Bounds on the magnetization curve of the spin-3/2 Heisenberg antiferromagnet on the rectangular lattice, J = (1, 1/4)

Spins 3/2 sit on the infinite rectangular lattice (a square lattice of coupled chains). Its 2D cell has one site (A), and A(1,0) is A shifted by (1,0) cells. Each cell's two bonds form two symmetry classes:
class 1, J₁ = 1: A–A(1,0) (making chains)
class 2, J₂ = 1/4: A–A(0,1) (making chains)
H = Σ J Sᵢ·Sⱼ − h Σ Sᶻᵢ counts each bond once, with ħ = 1. Bound the ground-state energy per site e at every h ≥ 0, and the field h* at which all spins become polarized.

Decimal bounds and ranges are rounded outwards (lower ends down, upper ends up). Gaps and the trial energy's size come from the rounded bounds.

Let c₁, c₂ be the mean of ⟨S·S⟩ over each class, and m that of ⟨Sᶻ⟩. Then e = c₁ + (1/4)c₂ − hm. A piece with total spin T has Tᶻ ≤ T, so any rising line under its levels, plotted against T, is an operator inequality in Tᶻ. Averaged over the piece's symmetry copies, it holds for these means in any state. S₁, S₂, … are a piece's spins as listed, and a sum of spins shares its letter with its quantum number.

The bond A–A(1,0) has levels −15/4, −11/4, −3/4, 9/4 at T = 0, 1, 2, 3, so c₁ ≥ max[−15/4, 2m − 15/4, 4m − 19/4, 6m − 27/4].
The bond A–A(0,1) likewise gives c₂ ≥ max[−15/4, 2m − 15/4, 4m − 19/4, 6m − 27/4].
(a) On the square {A, A(1,1), A(1,0), A(0,1)} (opposite corners first), K = S₁+S₂, L = S₃+S₄ and T = K+L give K·L = (1/2)T(T+1) − (1/2)L(L+1) − (1/2)K(K+1). Its lowest level for each T is −12, −11, −9, −6, −2, 3, 9 at T = 0, 1, 2, 3, 4, 5, 6, and Tᶻ averages to 4m. So
  2c₁ + 2c₂ ≥ max[−12, 4m − 12, 8m − 13, 12m − 15, 16m − 18, 20m − 22, 24m − 27].
(b) On the two-arm star {A, A(1,0), A(−1,0)}, K = S₂+S₃ and T = S₁+K give S₁·K = (1/2)T(T+1) − (1/2)K(K+1) − 15/8. Its lowest level for each T is −9/2, −6, −7/2, 0, 9/2 at T = 1/2, 3/2, 5/2, 7/2, 9/2, and Tᶻ averages to 3m. So
  2c₁ ≥ max[−6, (15/2)m − 39/4, (21/2)m − 49/4, (27/2)m − 63/4].
(c) On the three-arm star {A, A(1,0), A(−1,0), A(0,1)}, K = S₂+S₃+S₄ and T = S₁+K give S₁·K = (1/2)T(T+1) − (1/2)K(K+1) − 15/8. Its lowest level for each T is −15/4, −21/4, −27/4, −33/4, −17/4, 3/4, 27/4 at T = 0, 1, 2, 3, 4, 5, 6, and Tᶻ averages to 4m. So
  2c₁ + c₂ ≥ max[−33/4, 16m − 81/4, 20m − 97/4, 24m − 117/4].

Minimizing e under these, with c₁ ≤ 9/4, c₂ ≤ 9/4 and |m| ≤ 3/2, gives a broken line:
h | optimal c₁, c₂ | optimal m | e ≥
0 to 1 | −3, −9/4 | 5/16 | −57/16 − (5/16)h
1 to 5/2 | −3, −2 | 3/8 | −7/2 − (3/8)h
5/2 to 9/2 | −11/4, −7/4 | 1/2 | −51/16 − (1/2)h
9/2 to 5 | −7/4, −5/4 | 3/4 | −33/16 − (3/4)h
5 to 7 | −3/4, −1/4 | 1 | −13/16 − h
7 to 15/2 | 3/4, 3/4 | 5/4 | 15/16 − (5/4)h
above 15/2 | 9/4, 9/4 | 3/2 | 45/16 − (3/2)h
As e is concave in h, and its slope is at least −3/2, only the corners need proof, each by a positive combination of the inequalities. For example:
  h = 0: e = (1/2)c₁ + (1/4)(2c₁ + c₂) ≥ −3/2 − 33/16 = −57/16
  h = 9/2: e = (3/4)(c₁ − 4m) + (1/4)(c₁ + c₂ − 6m) ≥ −57/16 − 15/8 = −87/16
  h = 15/2: e = (c₁ − 6m) + (1/4)(c₂ − 6m) ≥ −27/4 − 27/16 = −135/16

Trial states give upper bounds. In the cone state the spins have an azimuth advancing by 180° and 180° per cell along the axes, and one polar angle θ. So e ≤ −(45/16) sin²θ + (45/16) cos²θ − (3/2)h cos θ, which is least at cos θ = (2/15)h, up to 1.
State 1 has all spins up: c₁ = 9/4, c₂ = 9/4 and m = 3/2, so e ≤ 45/16 − (3/2)h.

The pieces are added one at a time below. Gaps are relative to 2.812, the size of the trial energy at h = 0. The last column is what the inequalities allow once e is at most the trial energy, before that is rounded.
h | e ≥ from bonds | with (a) | with (b) | with (c) | e ≤ | gap | m over its saturated value
0 | −4.688 | −4.313 | −3.750 | −3.563 | −2.812 (cone) | 27% | ≤ 0.39
2 | −4.688 | −4.313 | −4.250 | −4.250 | −3.212 (cone) | 37% | ≤ 0.58
4 | −5.438 | −5.188 | −5.188 | −5.188 | −4.412 (cone) | 28% | 0.14 to 0.76
6 | −6.938 | −6.813 | −6.813 | −6.813 | −6.412 (cone) | 14% | 0.43 to 0.90

Above h = 15/2 the lower bound equals the polarized state's energy, so h* ≤ 15/2 = 7.5. The cone is lower than that state up to h = 15/2. So h* = 15/2 exactly.